A gap by homotopy, when a simple bound is too crude: 8 electrons in 6 orbitals of [CH₃O···H···H]⁻ with H1 1.01 Å from O and 1.48 Å from H7

The reacting complex [CH₃O···H···H]⁻, with H1 1.01 Å from O and 1.48 Å from H7, in a straight line. Bond lengths in Å: O–C 1.41. We keep 8 electrons in 6 delocalized RHF/cc-pVDZ orbitals, named by their main parts, and freeze the other 12. Filled in the mean field: 1 = σ(O–C) + σ(H1–O), 2 = σ(O–C) − σ(H1–O), 3 = p(O), 4 = s(H7). Empty: 5 = σ*(O–C) − σ*(H1–O), 6 = σ*(O–C) + σ*(H1–O).
H = Σ h_pq E_pq + ½ Σ (pq|rs) (E_pq E_rs − δ_qr E_ps), where E_pq = a†_p↑ a_q↑ + a†_p↓ a_q↓. It is defined by these rounded integrals, in millihartree, with h_pq = h_qp and (pq|rs) = (qp|rs) = (rs|pq). Any others are small, and are set to zero.
h11 = −4617, h22 = −3958, h33 = −3896, h44 = −1996, h55 = −2865, h66 = −2845, h12 = 107, h14 = 218, h15 = −640, h16 = 103, h24 = −262, h25 = −308, h26 = −466, h45 = 173, h46 = −382, h56 = −61
(11|11) = 794, (11|22) = 652, (11|33) = 659, (11|44) = 259, (11|55) = 614, (11|66) = 570, (22|22) = 639, (22|33) = 604, (22|44) = 258, (22|55) = 544, (22|66) = 565, (33|33) = 748, (33|44) = 234, (33|55) = 532, (33|66) = 527, (44|44) = 485, (44|55) = 237, (44|66) = 332, (55|55) = 573, (55|66) = 467, (66|66) = 601
(12|12) = 136, (13|13) = 83, (14|14) = 12, (15|15) = 124, (16|16) = 50, (23|23) = 29, (24|24) = 20, (25|25) = 75, (26|26) = 125, (34|34) = 3, (35|35) = 29, (36|36) = 16, (45|45) = 16, (46|46) = 45, (56|56) = 79
(11|12) = −4, (11|14) = −58, (11|15) = 153, (11|16) = −38, (11|24) = 62, (11|25) = 35, (11|26) = 78, (11|45) = −50, (11|46) = 82, (11|56) = 22, (22|12) = −16, (22|14) = −40, (22|15) = 86, (22|16) = −22, (22|24) = 61, (22|25) = 46, (22|26) = 86, (22|45) = −36, (22|46) = 80, (22|56) = 29, (33|12) = −11, (33|14) = −51, (33|15) = 152, (33|16) = −39, (33|24) = 67, (33|25) = 65, (33|26) = 140, (33|45) = −37, (33|46) = 82, (33|56) = 35, (44|12) = −40, (44|14) = 11, (44|15) = 8, (44|16) = 20, (44|24) = −35, (44|25) = 25, (44|26) = −16, (44|45) = 41, (44|46) = −52, (44|56) = −62, (55|12) = 61, (55|14) = −29, (55|15) = 74, (55|16) = −35, (55|24) = 46, (55|25) = −9, (55|26) = 48, (55|45) = −37, (55|46) = 52, (55|56) = 69, (66|12) = −79, (66|14) = −28, (66|15) = 64, (66|16) = 17, (66|24) = 30, (66|25) = 71, (66|26) = 33, (66|45) = −24, (66|46) = 69, (66|56) = −41
(12|14) = 16, (12|15) = −9, (12|16) = −8, (12|24) = 1, (12|25) = −38, (12|26) = 5, (12|46) = −17, (12|56) = 80, (13|23) = −5, (13|34) = −10, (13|35) = 37, (13|36) = −12, (14|15) = −27, (14|16) = 14, (14|24) = −12, (14|25) = −5, (14|26) = −22, (14|45) = 7, (14|46) = −12, (15|16) = −15, (15|24) = 20, (15|25) = 52, (15|26) = 80, (15|45) = −8, (15|46) = 21, (15|56) = −3, (16|24) = −17, (16|25) = 32, (16|26) = −43, (16|45) = 5, (16|46) = −2, (16|56) = −28, (23|34) = 6, (23|35) = 5, (23|36) = 16, (24|25) = 1, (24|26) = 34, (24|45) = −10, (24|46) = 17, (24|56) = 19, (25|26) = 29, (25|45) = 3, (25|46) = 18, (25|56) = −32, (26|46) = 17, (26|56) = 38, (34|35) = −5, (34|36) = 6, (35|36) = −2, (45|46) = −23, (45|56) = −6, (46|56) = 2

The aim is a proved window on the lowest singlet level of one symmetry, starting from an operator below H whose levels can be written down. The exact low levels and their states were computed first, by diagonalization. No proof relies on them, but they were used to pose the problem, and help to choose the symmetry, where to start, which bounds to try or keep and when to stop. A ket such as |222ud0⟩ is the normalized, spin-adapted configuration with those occupations n1, n2, …, where u and d are single electrons that raise and lower the running spin by ½ (Condon–Shortley phases, creators in orbital order). Numbers are shown rounded, so 0.00 need not be exactly zero, and bounds are rounded outwards. Any number whose inputs aren't all shown comes from unrounded values, and a list of the lowest or largest may stop within a tie.

Setting up
Every term of H conserves the parity of n3. E₁ ≤ E₂ ≤ … are the levels of H on the 65 singlet configurations of 8 electrons with n3 even.
Measure energies from ⟨222200|H|222200⟩ = −16170. The mean field of |222200⟩, F_pq = h_pq + Σ_r n_r [(pq|rr) − ½(pr|rq)], has F11 = −914, F22 = −476, F33 = −269, F44 = −44, F55 = 745 and F66 = 907, with the rest at most 2 in size.
The lowest diagonal energies:
  |222200⟩ at 0
  ⟨222ud0|H|222ud0⟩ = F55 − F44 − (44|55) + 2(45|45) = 745 + 44 − 237 + 2·16 = 584
  ⟨222u0d|H|222u0d⟩ = F66 − F44 − (44|66) + 2(46|46) = 907 + 44 − 332 + 2·45 = 709
  |2u22d0⟩ at 827

A trial state for E₁
Let ψ be the normalized lowest state in a trial space of selected configurations, with the mean μ (an upper bound), the residual r = (H − μ)ψ and the variance σ² = |r|². Select |222200⟩. Then μ = 0.0 and σ² = 77800. Adding a configuration f, with residual r and Δ = H_ff − μ, should lower μ by the second-order gain √(Δ²/4 + r²) − Δ/2 ≈ r²/Δ. Each addition cancels its share of σ², but brings new residuals.
Candidates to add:
  |202220⟩: r = 75, Δ = 1628, gain 3.4, share 7%
  |202202⟩: r = 125, Δ = 1996, gain 7.8, share 20%
  |ud2220⟩: r = −73.5, Δ = 2124, gain 2.5, share 7%
  |uu22dd⟩: r = −83, Δ = 2214, gain 3.1, share 9%
  |ud22ud⟩: r = −112, Δ = 2270, gain 5.5, share 16%
  |ud2202⟩: r = 61, Δ = 2498, gain 1.5, share 5%
  |022220⟩: r = 124, Δ = 2477, gain 6.2, share 20%
Add all but |uu22dd⟩ and |ud2202⟩, the best five of these for μ. Then μ = −26.39 and σ² = 20300. Choosing by gain gives μ = −25.1, σ² = 22200. If the first level is E and the second is at least β > μ, then ⟨(H − E)(H − β)⟩ ≥ 0 gives Temple's bound E ≥ μ − σ²/(β − μ), whose last term is the loss.

Dropping every square
For any occupations ν, put ρ_pp = n_p − ν_p and, for p < q, ρ_pq = E_pq + E_qp. With a and b running over these pairs, H = c + Σ u_a ρ_a + W, where W = ½ Σ (a|b) ρ_a ρ_b and u_pq = h_pq + Σ_r [ν_r (pq|rr) − ½(pr|rq)]. Any part of W with a positive definite matrix is a sum of squares and can be dropped, as in Onsager's argument.
Take ν from |222200⟩, so that u_pq = F_pq + ½ Σ_r (ν_r − 1)(pr|rq):
  u11 = −914 + ½(794 + 136 + 83 + 12 − 124 − 50) = −488.5
  u22 = −476 + ½(136 + 639 + 29 + 20 − 75 − 125) = −164
  u33 = −269 + ½(83 + 29 + 748 + 3 − 29 − 16) = 140
  u44 = −44 + ½(12 + 20 + 3 + 485 − 16 − 45) = 185.5
  u55 = 745 + ½(124 + 75 + 29 + 16 − 573 − 79) = 541
  u66 = 907 + ½(50 + 125 + 16 + 45 − 79 − 601) = 685
  u12 = 2 + ½(−4 − 16 − 5 − 12 − 52 + 43) = −21
  u14 = −2 + ½(−58 + 1 − 10 + 11 + 8 + 2) = −25
  u15 = −1 + ½(153 − 38 + 37 + 7 − 74 + 28) = 55.5
  u16 = 2 + ½(−38 + 5 − 12 − 12 + 3 − 17) = −33.5
  u26 = −1 + ½(−8 + 86 + 16 + 17 + 32 − 33) = 54
  u45 = −1 + ½(−27 + 1 − 5 + 41 + 37 − 2) = 21.5
  u46 = 0 + ½(14 + 34 + 6 − 52 + 6 − 69) = −30.5
  u24 = 14, u25 = 3.5, u56 = −21.5
There W has the mean ½ Σ (pq|pq)⟨ρ_pq²⟩ = 124 + 50 + 75 + 125 + 29 + 16 + 16 + 45 = 480, so c = −480. The rounded matrix (a|b) is positive definite, by an exact check, once 1 is added to each (pq|pq) with p < q. As ρ_pq² ≤ 4, this shows that W ≥ −½·1·4·15 = −30. That leaves the one-electron operator 144 + Σ u_pq E_pq. Rotating the orbitals within each symmetry to diagonalize u turns its diagonal into −494.5, −167.2, 140.0, 184.7, 541.1 and 694.9. The lowest fillings in this sector:
  222200, one singlet: 144 − 2·494.5 − 2·167.2 + 2·140.0 + 2·184.7 = −530.0
  222110, one singlet: −530.0 − 184.7 + 541.1 = −173.6
  222101, one singlet: −530.0 − 184.7 + 694.9 = −19.8
  212210, one singlet: −530.0 + 167.2 + 541.1 = 178.3
  222020, one singlet: −530.03 − 2·184.7 + 2·541.1 = 182.8
So E₁ ≥ −531, E₂ ≥ −174, E₃ ≥ −20 and E₄ ≥ 178. With β = −174, which isn't above μ, there's no bound yet.

Putting the squares back gradually
Call that one-electron operator B. As V = H − B ≥ 0, every level of H(s) = B + sV rises with s. So start from a level of B that is high enough, and raise s, so that the level below rises towards it. A lower bound on that level there holds for all larger s, which leaves one level fewer to follow (Goerisch's and Plum's homotopy).
The eigenvalues θ₁ ≤ θ₂ ≤ … of H in a trial space of selected configurations (Ritz values) bound the levels from above. Their unit vectors φ_k, with the largest coefficient positive, have residuals r_k = (H − θ_k)φ_k outside that space. Lehmann's bound is Temple's for m states at once. If level m + 1 is at least β > θ_m, then levels 1 to m are at least the eigenvalues, in order, of the matrix L_kl = θ_k δ_kl − r_k·r_l/√((β − θ_k)(β − θ_l)). For every s, select the 53 configurations with at most three electrons moved from |222200⟩. Each bound is L's top eigenvalue. At each stage, scan all the remaining s up to 1, in steps of 0.02, and take the one with the highest bound plus 15s, which favours long steps. The rows show that s, up to two others near it and the one nearest the estimate. The homotopy was run from each of B's levels 3 to 8, in each of two trial spaces. The run below was picked, among those of at most four stages that raise s at least twice, for a wide gap at a low cost. A run with more stages reached β = 241 (computed).
At s = 0, θ₃ = −20 belongs to 0.97|222u0d⟩ − 0.15|222ud0⟩ + …, in which ⟨V⟩ = 761. So it should reach β = 178 near s = 198/761 = 0.26. From the scan:
  s = 0.2: θ₃ = 125.5, L33 = 125.5 − 16.1/52.5 = 125.2, level 3 ≥ 125
  s = 0.26: θ₃ = 166.9, L33 = 166.86 − 29.3/11.1 = 164.2, level 3 ≥ 164
  s = 0.28: θ₃ = 180.5, too far
Take s = 0.26, so E₃ ≥ 164.
At s = 0.26, θ₂ = 19 belongs to 0.98|222ud0⟩ + 0.12|222u0d⟩ + …, in which ⟨V⟩ = 712. So it should reach β = 164 near s = 0.26 + 145/712 = 0.46. From the scan:
  s = 0.4: θ₂ = 116.5, L22 = 116.5 − 68.9/47.5 = 115.0, level 2 ≥ 115
  s = 0.46: θ₂ = 157.5, L22 = 157.5 − 98.0/6.50 = 142.4, level 2 ≥ 142
  s = 0.48: θ₂ = 171.0, too far
Take s = 0.46, so E₂ ≥ 142.

Closing the window on E₁
With β = 142, E₁ ≥ −26.39 − 20300/168.4 = −147. From here, aim for a window of at most 5 on E₁.

Improving the trial state for E₁
The largest |r| are 65 on |ud2202⟩, 62 on |uu22dd⟩ and 47 on |2022ud⟩. Totals above each cut:
  above 30: six configurations, gain 6.9, share 75%
  above 20: 12 configurations, gain 9.0, share 93%
  above 10: 16 configurations, gain 9.6, share 98%
  above 3: 26 configurations, gain 9.8, share 99.6%
This step's goal is to bring the window on E₁ below 4.6. Of the cuts on |r| that were tried (50, 30, 20, 10 and 5), take the highest that meets the goal. Add all above 5, and then any whose new residuals are above it, which takes the trial space from six to 36 configurations. Then μ = −36.07 and σ² = 159. So E₁ ≥ −36.068 − 159/178 = −36.97.

Result
So E₁ lies in [−36.97, −36.06], a window of 0.91. Diagonalization gives E₁ = −36.146 and E₂ = 505 (computed).

A second case: 9 electrons in a doublet, with the same Hamiltonian

The aim is a proved window on the lowest doublet level of one symmetry, starting from an operator below H whose levels can be written down. Again the exact levels and states were used to pose the problem, and help to choose the symmetry, where to start, which bounds to try or keep and when to stop.

Setting up
Every term of H conserves the parity of n3. E₁ ≤ E₂ ≤ … are the levels of H on the 45 doublet configurations of 9 electrons with n3 even.
Measure energies from ⟨2222u0|H|2222u0⟩ = −15425. The mean field of |2222u0⟩ has F11 = −362, F22 = 30.5, F33 = 248.5, F44 = 185, F55 = 1031.5, F66 = 1334.5, F12 = 37, F15 = 36, F16 = −31.5, F24 = 44.5, F26 = 63, F46 = 55 and F56 = 32.5, with the rest at most 27 in size.
The lowest diagonal energies:
  |2222u0⟩ at 0
  ⟨22220u|H|22220u⟩ = F66 − F55 + ½(55|55) − (55|66) + ½(56|56) = 1334.5 − 1031.5 + ½·573 − 467 + ½·79 = 162
  ⟨2u2220|H|2u2220⟩ = F55 − F22 + ½(55|55) − (22|55) + ½(25|25) = 1031.5 − 30.5 + ½·573 − 544 + ½·75 = 781
  ⟨222udu|H|222udu⟩ = F66 − F44 − (44|66) + 1.5(45|45) + ½(46|46) = 1334.5 − 185 − 332 + 1.5·16 + ½·45 = 864

A trial state for E₁
Select |2222u0⟩. Then μ = 0.0 and σ² = 64000.
Candidates to add:
  |222uud⟩: r = −63.7, Δ = 956, gain 4.2, share 6%
  |222udu⟩: r = −45.3, Δ = 864, gain 2.4, share 3%
  |2u22ud⟩: r = −57.6, Δ = 968, gain 3.4, share 5%
  |2u22du⟩: r = −78.5, Δ = 914, gain 6.7, share 10%
  |2022u2⟩: r = 125, Δ = 1838, gain 8.5, share 24%
  |u22220⟩: r = −73, Δ = 1128, gain 4.7, share 8%
  |ud222u⟩: r = 79, Δ = 2093.5, gain 3.0, share 10%
Add all but |2u22ud⟩ and |ud222u⟩, the best five of these for μ. Then μ = −26.09 and σ² = 28400. Choosing by gain gives μ = −26.0, σ² = 29200. Choosing by share gives μ = −25.5, σ² = 28000.

Dropping every square
Take ν from |2222u0⟩, so that u_pq = F_pq + ½ Σ_r (ν_r − 1)(pr|rq):
  u11 = −362 + ½(794 + 136 + 83 + 12 − 50) = 125.5
  u22 = 30.5 + ½(136 + 639 + 29 + 20 − 125) = 380
  u33 = 248.5 + ½(83 + 29 + 748 + 3 − 16) = 672
  u44 = 185 + ½(12 + 20 + 3 + 485 − 45) = 422.5
  u55 = 1031.5 + ½(124 + 75 + 29 + 16 − 79) = 1114
  u66 = 1334.5 + ½(50 + 125 + 16 + 45 − 601) = 1152
  u14 = −27 + ½(−58 + 1 − 10 + 11 + 2) = −54
  u15 = 36 + ½(153 − 38 + 37 + 7 + 28) = 129.5
  u16 = −31.5 + ½(−38 + 5 − 12 − 12 − 17) = −68.5
  u26 = 63 + ½(−8 + 86 + 16 + 17 − 33) = 102
  u46 = 55 + ½(14 + 34 + 6 − 52 − 69) = 21.5
  u12 = 40, u24 = 60, u25 = −5.5, u45 = −15.5, u56 = 47.5
There W has the mean ½ Σ (pq|pq)⟨ρ_pq²⟩ = ½·124 + 50 + ½·75 + 125 + ½·29 + 16 + ½·16 + 45 + ½·79 = 397.5, so c = −397.5. The rounded matrix (a|b) is positive definite, by an exact check, once 1 is added to each (pq|pq) with p < q. As ρ_pq² ≤ 4, this shows that W ≥ −½·1·4·15 = −30. That leaves the one-electron operator −4741.5 + Σ u_pq E_pq. Rotating the orbitals within each symmetry to diagonalize u turns its diagonal into 84.8, 349.7, 672.0, 456.9, 1109.5 and 1193.1. The lowest fillings in this sector:
  222210, one doublet: −4741.5 + 2·84.8 + 2·349.7 + 2·672.0 + 2·456.9 + 1109.5 = −505.2
  222201, one doublet: −505.2 − 1109.5 + 1193.1 = −421.6
  222120, one doublet: −505.2 − 456.9 + 1109.5 = 147.4
  222111, two doublets: −505.2 − 456.9 + 1193.1 = 231.0
  212220, one doublet: −505.24 − 349.7 + 1109.46 = 254.5
So E₁ ≥ −506, E₂ ≥ −422, E₃ ≥ 147 and E₄ ≥ 231. With β = −422, which isn't above μ, there's no bound yet.

Putting the squares back gradually
For every s, select the 34 configurations with at most two electrons moved from |2222u0⟩. The homotopy was run from each of B's levels 3 to 8. The run below was picked, among those of at most four stages that raise s at least twice, for a wide gap at a low cost.
At s = 0, θ₃ = 147 belongs to 0.62|222u20⟩ − 0.46|222uud⟩ + …, in which ⟨V⟩ = 611. So it should reach β = 231 near s = 84/611 = 0.14. From the scan:
  s = 0.06: θ₃ = 183.3, L33 = 183.34 − 78.8/47.7 = 181.7, level 3 ≥ 181
  s = 0.12: θ₃ = 217.8, L33 = 217.8 − 67.3/13.2 = 212.7, level 3 ≥ 212
  s = 0.14: θ₃ = 229.0, L33 = 229.01 − 81.2/1.99 = 188.2, level 3 ≥ 188
Take s = 0.12, so E₃ ≥ 212.
At s = 0.12, θ₂ = −355 belongs to 0.89|22220u⟩ + 0.40|2222u0⟩ + …, in which ⟨V⟩ = 554. So it should reach β = 212 near s = 0.12 + 567/554 = 1.14. From the scan:
  s = 0.96: θ₂ = 94.7, L22 = 94.7 − 410/117 = 91.2, level 2 ≥ 91
  s = 1: θ₂ = 114.7, L22 = 114.7 − 441/97.3 = 110.2, level 2 ≥ 110
Take s = 1, so E₂ ≥ 110.

Closing the window on E₁
With β = 110, E₁ ≥ −26.09 − 28400/136 = −235. From here, aim for a window of at most 2 on E₁.

Improving the trial state for E₁
The largest |r| are 73 on |ud222u⟩, 71 on |ud22u2⟩ and 54 on |2u22ud⟩. Totals above each cut:
  above 30: eight configurations, gain 15, share 82%
  above 20: 13 configurations, gain 17, share 94%
  above 10: 19 configurations, gain 17, share 99%
  above 3: 28 configurations, gain 18, share 99.95%
This step's goal is to bring the window on E₁ below 1.8. Of the cuts on |r| that were tried (50, 30, 20, 10 and 5), take the highest that meets the goal. Add all above 5, and then any whose new residuals are above it, which takes the trial space from six to 35 configurations. Then μ = −43.937 and σ² = 58.3. So E₁ ≥ −43.93699 − 58.3/154 = −44.316.

Result
So E₁ lies in [−44.316, −43.936], a window of 0.38. Diagonalization gives E₁ = −44.0458 and E₂ = 115 (computed).